Proving the ground-state spin of a seven-site cluster with 10 bonds as a site energy varies

The seven sites have one orbital each, and the 10 bonds are 1–2–…–7, 1–6, 1–7, 4–7 and 5–7. The Hamiltonian is H = −t Σ hᵢⱼ + U Σ nᵢ↑nᵢ↓, where hᵢⱼ = Σσ (c†ᵢσ cⱼσ + h.c.) hops along a bond. Here t = −1 and U = 8, so energies are in units of |t|.

Let H(λ) be this Hamiltonian with the energy of site 7 lowered by λ. E(S) is the finite model's lowest energy with four electrons and total spin S. Which spin is lowest at each point of 0 ≤ λ ≤ 2?

Lower bounds are rounded down, intervals where the spin is proved are rounded inwards, and those that contain a crossing outwards. Percentages come from the printed intervals.

Values on a grid prove nothing in between, but each E is a minimum of functions linear in λ, and so is concave. It therefore lies above the chord through any two lower bounds, between their points, and below the straight line ⟨H(λ)⟩ of any one trial state, whose slope is that state's occupation of the shifted sites, with a minus sign. The lower bounds below come from verified Cholesky factorizations (the numbers of multiplets are 196 for S = 0 and 210 for S = 1; 0.1 s in all), and the lines from the lowest state at each point, rounded upwards.

λ | E(0) ≥ | line above E(0) | E(1) ≥ | line above E(1) | other spins ≥
0 | −5.2975 | −5.2974 − 0.6091λ | −5.3746 | −5.3745 − 0.6288λ | −5.2887
0.8 | −5.9173 | −5.2496 − 0.8345λ | −5.9279 | −5.3318 − 0.7449λ | −5.8675
1 | −6.0858 | −5.2353 − 0.8504λ | −6.0790 | −5.3128 − 0.7661λ | −6.0212
2 | −6.9706 | −5.1387 − 0.9159λ | −6.9126 | −5.1818 − 0.8653λ | −6.8316

The lines above E(0) from λ = 1 and 2 meet at λ ≈ 1.4748, at a height of −6.4895. The nearest rival chord, under E(1), is at −6.4748 there and clears both ends too, so S = 0 on that whole interval. Between λ = 0.8 and 1, the chord under E(0) minus the line −5.3318 − 0.7449λ above E(1) goes from 0.01042 to −0.0091, which gives S = 1 from 0.8 up to 0.906. Between λ = 1 and 0.8, the chord under E(1) minus the line −5.2353 − 0.8504λ above E(0) goes from 0.0067 to −0.01228, which gives S = 0 from 1 down to 0.930. The points were chosen one at a time, each near the middle of a long stretch that was still open. Using every interval's chords and the lines from its two ends, they decide this much:

point added | proved | share of the range left open
0 and 2 | S = 1 on (0, 0.37); S = 0 on (1.61, 2) | 62%
1 | S = 1 on (0, 0.68); S = 0 on (0.96, 2) | 14%
0.8 | S = 1 on (0, 0.909); S = 0 on (0.93, 2) | 1.1%

The triplet and the singlet cross somewhere in 0.909 ≤ λ ≤ 0.930. At λ = 1 their lines' slopes are −0.7661 and −0.8504, so raising λ favours the singlet.